Coupled CH₃ tops in 1,1-dimethylhydrazine

In 1,1-dimethylhydrazine (SMILES CN(C)N), with the dihedral (lone pair)–N–N–(lone pair) near 180°, top 1 is a CH₃ on N and top 2 a CH₃ on N. Let φᵢ be top i's angle from the potential's minimum, right-handed about the bond that points out to it. With pᵢ = −i∂/∂φᵢ, yᵢ = 1 − cos 3φᵢ and sᵢ = sin 3φᵢ, the model on the torus is, in cm⁻¹,

H = 5.53p₁² + 5.53p₂² − 0.27p₁p₂ + 829y₁ + 829y₂ + 14y₁y₂ − 97s₁s₂.

The potential was fitted to MP2/def2-TZVP energies of relaxed structures (rms error 10 cm⁻¹), and the kinetic terms come from the moments of inertia; the rounded numbers define H. Each pᵢ is conserved modulo 3. Let E(σ₁,σ₂) be the lowest level with pᵢ ≡ σᵢ, and bound E(0,0), E(1,0), E(1,1) and E(1,−1) well enough to order them. All claims are about this model, not about experiment.

Bounds, including derived ones and the separated tops' levels, are rounded outwards (lower ones down, upper ones up), unless marked ≈. The percentage comes from the printed numbers.

First separate the tops, using −0.27p₁p₂ ≥ −0.135(p₁² + p₂²), 14y₁y₂ ≥ 0 and −97s₁s₂ ≥ −48.5(s₁² + s₂²). Then H ≥ h₁ + h₂, with h₁ = 5.395p₁² + 829y₁ − 48.5s₁² and h₂ the same for top 2. Plane waves with a bounded tail give their two lowest levels from below: h₁ has 131.33 and 389.653 for σ = 0, and 131.33 and 389.653 for σ = ±1. The sum of the two tops' lowest levels bounds a sector's lowest level. The smaller sum with one top excited, β, bounds its next level.

In every sector the separable bound is 262.66, and β = 520.983.

Against the upper bound E(0,0) ≤ 280.765971 found below, this is 18.1 too low (6.4% of E(0,0), in 300 ms), whereas the product state closest to the last Ritz vector below gives E(0,0) ≤ 281.01, 0.24 higher. Switching on one coupling at a time (uncertified), −0.27p₁p₂ moves the level by −0.020 and leaves a slack of 3.4; 14y₁y₂ moves the level by 0.11 and leaves a slack of 0.11; −97s₁s₂ moves the level by −0.39 and leaves a slack of 15.

In waves with pᵢ = σᵢ + 3kᵢ, the diagonal is the kinetic energy plus 1672, and the elements for a step in (p₁, p₂) are −421.5 for ±(3, 0), −421.5 for ±(0, 3), 27.75 for ±(3, 3) and −20.75 for ±(3, −3). Keep |kᵢ| ≤ M. The Ritz vector's mean and variance, evaluated exactly, go into Temple's inequality with β. In the table it first beats the separable bound at M = 4, where it is 281.165 − 694.18/(520.983 − 281.165) ≈ 278.27 for E(0,0). Differences between sectors are taken before the levels' bounds are rounded.

M | E(0,0) | E(1,0) − E(0,0) | E(1,1) − E(1,−1) | time
1 | no bound | no bound | no bound | –
2 | [122, 328] | [−210, 208] | [−219, 220] | 10 ms
3 | [256, 287] | [−32, 31] | [−36, 36] | 30 ms
4 | [278.2, 281.2] | [−3.4, 3.0] | [−4.0, 4.0] | 40 ms
5 | [280.62, 280.79] | [−0.20, 0.16] | [−0.25, 0.25] | 60 ms
6 | [280.7617, 280.7664] | [−0.007, 0.005] | [−0.009, 0.009] | 80 ms
7 | [280.765892, 280.765977] | [−0.00013, 0.00009] | [−0.00018, 0.00018] | 100 ms
8 | [280.765970, 280.765971] | [−1.4×10⁻⁶, 1.4×10⁻⁶] | [−2.4×10⁻⁶, 2.4×10⁻⁶] | 200 ms
9 | [280.765970, 280.765971] | [2.87×10⁻⁷, 3.10×10⁻⁷] | [−2.1×10⁻⁸, 2.1×10⁻⁸] | 300 ms
10 | [280.765970, 280.765971] | [3.0116×10⁻⁷, 3.0130×10⁻⁷] | [−1.3×10⁻¹⁰, 1.3×10⁻¹⁰] | 300 ms
11 | [280.765970, 280.765971] | [3.0124×10⁻⁷, 3.0125×10⁻⁷] | [−6×10⁻¹³, 6×10⁻¹³] | 400 ms
12 | [280.765970, 280.765971] | [3.0124×10⁻⁷, 3.0125×10⁻⁷] | [−2.3×10⁻¹⁵, 1.1×10⁻¹⁵] | 500 ms
13 | [280.765970, 280.765971] | [3.0124×10⁻⁷, 3.0125×10⁻⁷] | [−5.885×10⁻¹⁶, −5.808×10⁻¹⁶] | 600 ms

The sign of E(1,0) − E(0,0) is fixed at M = 9 and the sign of E(1,1) − E(1,−1) is fixed at M = 13. The last row's bounds also put E(1,1) − E(1,0) in [3.0124×10⁻⁷, 3.0125×10⁻⁷], so the order in 1,1-dimethylhydrazine is E(0,0) < E(1,0) < E(1,1) < E(1,−1). The splitting E(1,0) − E(0,0) is 9.0309 to 9.0313 kHz. For independent tops the splittings would add; here the mean of E(1,±1) departs from that by an amount in [0.97×10⁻¹⁶, 1.08×10⁻¹⁶]. Alone, and uncertified, −0.27p₁p₂ would make E(1,1) − E(1,−1) equal to −5.9×10⁻¹⁶, and −97s₁s₂ to 1.4×10⁻¹⁷.

Gaps and ratios use the printed bounds unless stated. Intermediate decimals and uncertified values are each rounded from full precision. The conclusions use the row M = 13.